Ground-state bootstrap of two coupled Kerr oscillators with one- and two-photon driving

Bosonic modes a and b have, with no cut-off on the number of quanta,
  H = a†²a² − 3a†a − (a† + a) + 0.5b†²b² + b†b − (b†² + b²) − 0.25(a†b†a + a†ab).
Bound its lowest eigenvalue E₀ on both sides.

Bounds, including derived ones, are rounded outwards (lower ones down, upper ones up). Widths and growth factors come from the printed numbers, and keep two significant digits.

Means are taken in a ground state, averaged over complex conjugation, so they are real. The equations of motion are
  [a, H] = 2a†a² − 0.25b†a − 0.25ab − 3a − 1
  [b, H] = b†b² − 0.25a†a − 2b† + b
Stationarity, ⟨[O, H]⟩ = 0, gives
  O = a: 2⟨a†a²⟩ − 0.25⟨ab⟩ − 0.25⟨b†a⟩ − 3⟨a⟩ − 1 = 0
  O = b: ⟨b†b²⟩ − 0.25⟨a†a⟩ − ⟨b⟩ = 0
  O = a²: 4⟨a†a³⟩ − 0.5⟨a²b⟩ − 0.5⟨b†a²⟩ − 4⟨a²⟩ − 2⟨a⟩ = 0
  O = a†b: −2⟨a†b†a²⟩ + ⟨b†²ab⟩ − 0.25⟨a†a²⟩ + 0.25⟨b†ab⟩ + 0.25⟨b†²a⟩ − 2⟨ab⟩ + 4⟨b†a⟩ + ⟨b⟩ = 0
  O = ab: 2⟨a†a²b⟩ + ⟨b†ab²⟩ − 0.25⟨a†a²⟩ − 0.25⟨ab²⟩ − 0.25⟨b†ab⟩ − 2⟨ab⟩ − 2⟨b†a⟩ − 0.25⟨a⟩ − ⟨b⟩ = 0
No operator lowers the ground energy, so ⟨O†[H, O]⟩ ≥ 0:
  O = a: −2⟨a†²a²⟩ + 0.5⟨a†ab⟩ + 3⟨a†a⟩ + ⟨a⟩ ≥ 0
  O = a†: 2⟨a†²a²⟩ − 0.5⟨a†ab⟩ + ⟨a†a⟩ − ⟨a⟩ − 0.5⟨b⟩ − 3 ≥ 0
  O = b: −⟨b†²b²⟩ + 0.25⟨a†ab⟩ + 2⟨b²⟩ − ⟨b†b⟩ ≥ 0
  O = b†: ⟨b†²b²⟩ − 0.25⟨a†ab⟩ − 2⟨b²⟩ + 3⟨b†b⟩ + 1 ≥ 0
  O = a†a: ⟨a⟩ ≥ 0
  O = a†b: 2⟨a†²b†a²b⟩ − ⟨a†b†²ab²⟩ + 0.25⟨a†²a²b⟩ − 0.5⟨a†b†ab²⟩ + 2⟨a†ab²⟩ − ⟨b†²b²⟩ + 0.5⟨a†ab⟩ − ⟨b†ab⟩ − 0.5⟨b†b²⟩ + 2⟨b²⟩ − 4⟨b†b⟩ ≥ 0

For a short certificate, H equals −8.07 + v†Gv, where the positive pivots of G's Gaussian elimination show that it is a sum of squares:
  v = (b², a†a, b, a, b†, a†, 1), G = [0.5, 0, 0, 0, 0, 0, −0.778; 0, 1, −0.197, 0.333, −0.053, −0.333, −2.24; 0, −0.197, 0.934, −0.017, −0.222, 0.041, −0.343; 0, 0.333, −0.017, 0.299, −0.041, 0, −1.19; 0, −0.053, −0.222, −0.041, 0.066, 0.017, 0.343; 0, −0.333, 0.041, 0, 0.017, 0.181, 0.523; −0.778, −2.24, −0.343, −1.19, 0.343, 0.523, 7.823], pivots ≈ 0.50, 1.0, 0.90, 0.19, 0.0022, 0.0014, 0.032
So E₀ ≥ −8.07.

By themselves, squares O†O with O above degree 2 add nothing, since their leading terms can't cancel. They count in the rows that impose both ⟨O†O⟩ ≥ 0 and ⟨O†[H, O]⟩ ≥ 0. The table has the least and greatest ⟨H⟩ that the constraints allow, for all O up to a degree, from exactly checked semidefinite duals. The width between them is relative to 1.43, the best upper bound's gain over the best coherent state, whose energy is about −6.453.

constraints | free moments | lower | upper | width | seconds
squares only | 37 | −7.894 | none | — | 0.05
both, degree 2 | 52 | −7.893 | −5.30 | 1.8 | 0.2
both, degree 3 | 121 | −7.88104 | −7.858 | 0.016 | 2
both, degree 4 | 229 | −7.88047384 | −7.88047352 | 2.2×10⁻⁷ | 32

A trial state with 30 oscillator states a mode gives E₀ ≤ −7.88047383. With constraints left out at degree 3, each bound's distance from the opposite end of the best interval, [−7.88047384, −7.88047383], grows by the factor in brackets:

restriction | lower | upper
O above degree 2 only annihilates | −7.8853 (×8.5) | −5.59 (×100)
O above degree 2 has at most one creation operator | −7.8846 (×7.3) | −6.63 (×56)
no O above degree 2 mixes modes | −7.88120 (×1.3) | −7.845 (×1.6)
⟨O†[H, O]⟩ ≥ 0 only to degree 2, stationarity kept | −7.8826 (×3.8) | −6.89 (×44)
⟨O†O⟩ only to degree 2 | −7.8859 (×9.6) | −7.812 (×3.0)

With ⟨H⟩ at most the trial state's energy, the constraints bound other means, beside uncertified values.

mean of | certified at degree 3 | an optimum with squares only
a†a | [2.5327, 2.5358] | 2.53
b†b | [1.43470, 1.43562] | 1.43
a†²a² | [4.463, 4.476] | 4.45
a† + a | [2.7868, 2.7911] | 2.78
a†² + a² | [2.6119, 2.6157] | 2.55
a†b + b†a | [3.2790, 3.2842] | 3.26
a†b† + ab | [3.3988, 3.4043] | 3.38
a†b†ab | [3.7051, 3.7114] | 3.70

The best coherent state, rounded to a = 1.5 and b = 1.2, gives E₀ ≤ −6.440. The ratio ⟨a†²a²⟩/⟨a†a⟩² is in [0.6940, 0.6978], so the number distribution is narrower than Poisson's. The variance of a + a† is in [0.887, 0.922], below the vacuum's 1. The covariance of a†a and b†b is positive, in [0.064, 0.078].